Weighted cluster bounds for the two-orbital Kanamori model on the square lattice with diagonal bonds at n = 2

Spin-½ electrons move on an infinite two-dimensional lattice. Each site i also has a second orbital, labelled i′. The bond vectors, in the lattice basis, are of two types:
  α (sides): (1,0), (0,1), with t = 1, t′ = 0.5
  β (diagonals): (1,1), (1,−1), with t = −0.2, t′ = −0.1
Each site has eight bonds.

  H = Σ_bonds [−t T_ij − t′ T_i′j′] + Σ_sites [U d_i + U₂ d_i′ + ε′ n_i′ + U′ n_i n_i′ − J_H(2 S_i·S_i′ + (1/2) n_i n_i′ − P_ii′)],

with T_ij = Σ_σ (c†_iσ c_jσ + h.c.), n_i = n_i↑ + n_i↓, d_i = n_i↑ n_i↓, S_i the spin at i and P_ij = c†_i↑ c†_i↓ c_j↓ c_j↑ + h.c. Here U = 4, U₂ = 4, ε′ = 2, U′ = 2 and J_H = 1. There are n = 2 electrons per site, and e is the ground-state energy per site. How well do clusters of 2 to 4 sites bound e from below?

Bounds are rounded outwards (lower ones down, upper ones up), and levels are rounded down unless marked “about”. Unless stated otherwise, gaps and percentages come from the printed numbers.

Single bonds. Sharing each site's terms equally among its bonds writes H − μ Σ (n_i + n_i′), with μ = 4, as a sum of two-site operators h.
  α, 2 per cell: h = −T_12 − 0.5 T_1′2′ + 0.5(d_1 + d_1′ + d_2 + d_2′) + 0.1875(n_1 n_1′ + n_2 n_2′) − 0.25(S_1·S_1′ + S_2·S_2′) + 0.125(P_11′ + P_22′) − 0.25(n_1′ + n_2′) − 0.5(n_1 + n_2). With N = 0 to 8 electrons the lowest levels are 0, −1.5, −2.7686, −3.3362, −3.6859, −2.9616, −2.0226, −0.875 and 0.5.
  β, 2 per cell: h = 0.2 T_12 + 0.1 T_1′2′ + 0.5(d_1 + d_1′ + d_2 + d_2′) + 0.1875(n_1 n_1′ + n_2 n_2′) − 0.25(S_1·S_1′ + S_2·S_2′) + 0.125(P_11′ + P_22′) − 0.25(n_1′ + n_2′) − 0.5(n_1 + n_2). The levels are 0, −0.7, −1.2249, −1.4108, −1.4758, −1.2295, −0.8224, −0.225 and 0.5.
A cell has ⟨Σ (n_i + n_i′)⟩ = 2, so e ≥ 2 × (−3.6859) + 2 × (−1.4758) + 4 × 2 = −2.3234.

Upper bounds come from trial states. Uncorrelated sites, filled at random so as to minimize just the on-site terms, have energy 3. A Hartree–Fock state in a doubled cell (local spins up to 0.46 per orbital, hardly any net spin) gives e ≤ 2.1328. Separate strips holding 5/8 of the bonds, in matrix-product states of bond dimension 50, give e ≤ 2.2912. A gap is the distance from a lower bound to 2.1328, relative to the energy 3 − 2.1328 = 0.8672 gained over the uncorrelated sites.

Anderson's clusters. Averaging a ground state over the lattice's symmetries keeps its energy and gives equivalent terms equal means. So if a cluster operator h has the same total coefficient, for each type of term, as one cell of H − μ Σ (n_i + n_i′), then e − 2μ = ⟨h⟩, which is at least the lowest level λ of h over all sectors of particle number and Sᶻ. Each bound has its own best μ, and a cluster's means refer to a mixture of the lowest states of h with the right density. The table gives the lower bound on e when each total is shared equally, and when the shares are optimized. Sites are named by position, so 10 is the site at (1,0).
row | sites | shape | bonds | largest sector | equal weights | optimized | gap | seconds
(a) | 00 01 10 | triangle | 2α 1β | 400 | 0.1218 | 0.2716 | 215% | 0.4
(b) | 00 01 10 11 | complete graph | 4α 2β | 4900 | 1.1336 | 1.1336 | 115% | 2

Number the sites as listed, from 1. Row (a) has bonds α 12 13, β 23. In its certificate, at μ = 3.54, h is the sum over rows of the coefficient times the average of the operators.
operators | equal share | mean at equal shares (uncertified) | optimized coefficient, rounded
d_i, total 4:
  d_1 | 1/3 | 0.30 | 1.97
  d_2, d_3 | 2/3 | 0.47 | 2.03
d_i′, total 4:
  d_1′ | 1/3 | 0.14 | 3.2
  d_2′, d_3′ | 2/3 | 0.02 | 0.8
n_i n_i′, total 1.5:
  n_1 n_1′ | 1/3 | 0.97 | 0.96
  n_2 n_2′, n_3 n_3′ | 2/3 | 0.74 | 0.54
S_i·S_i′, total −2:
  S_1·S_1′ | 1/3 | 0.03 | −1.22
  S_2·S_2′, S_3·S_3′ | 2/3 | 0.04 | −0.78
P_ii′, total 1:
  P_11′ | 1/3 | −0.03 | 0.77
  P_22′, P_33′ | 2/3 | −0.07 | 0.23
n_i′, total −1.54:
  n_1′ | 1/3 | 0.88 | −1.13
  n_2′, n_3′ | 2/3 | 0.57 | −0.41
n_i, total −3.54:
  n_1 | 1/3 | 1.17 | −2.32
  n_2, n_3 | 2/3 | 1.41 | −1.22
The terms that leave no choice add −2(T_12 + T_13)/2 − (T_1′2′ + T_1′3′)/2 + 0.4 T_23 + 0.2 T_2′3′.
With 0, 1, 2, … electrons the lowest levels are about 0.00, −3.03, −5.06, −5.93, −6.51, −6.759, −6.808, −6.71, −6.40, −4.87, −2.88, −0.31, 3.84. The proved minimum gives e ≥ −6.8085 + 3.54 × 2 = 0.2715. A separate certificate, not shown, has less rounded coefficients, and its own minimum over all particle numbers gives 0.2716. Equal weights let ⟨n_1′⟩ exceed ⟨n_2′⟩ by 0.31, and the optimum brings both to about 0.67.

Reweighting (a) gains 0.1498, or 7.4% of its gap at equal weights. By the unrounded bounds of separate runs, reweighting only d_i with d_i′ gives 73% of that gain, only n_i′ with n_i gives 43%, only n_i n_i′ gives 8%, only P_ii′ gives 4% and only S_i·S_i′ gives under 1%. Reweighting all but d_i with d_i′ gives 54%, all but n_i′ with n_i gives 90%, all but n_i n_i′ gives 95%, all but P_ii′ gives 91% and all but S_i·S_i′ gives 97%.

The gap 1.8612 of (a) splits among the terms of H by the difference of their uncertified means:
term | coefficient per site | mean in the bound | in the best trial state | part of the gap
T_ij on α bonds | −2 | 1.2786 | 0.5817 | 1.394
T_i′j′ on α bonds | −1 | 1.1653 | 0.3743 | 0.791
T_ij on β bonds | 0.4 | −1.2675 | 0.0000 | 0.507
T_i′j′ on β bonds | 0.2 | 1.1501 | 0.0000 | −0.230
d_i | 4 | 0.4068 | 0.0964 | −1.242
d_i′ | 4 | 0.0417 | 0.0367 | −0.020
n_i n_i′ | 1.5 | 0.8368 | 1.0000 | 0.245
S_i·S_i′ | −2 | 0.0378 | 0.1810 | −0.286
P_ii′ | 1 | −0.0479 | 0.0000 | 0.048
n_i′ | 2 | 0.6729 | 1.0000 | 0.654

Result: 1.1336 ≤ e ≤ 2.1328, a gap of 115%. The lower bound comes from row (b), by a separate certificate that is not shown.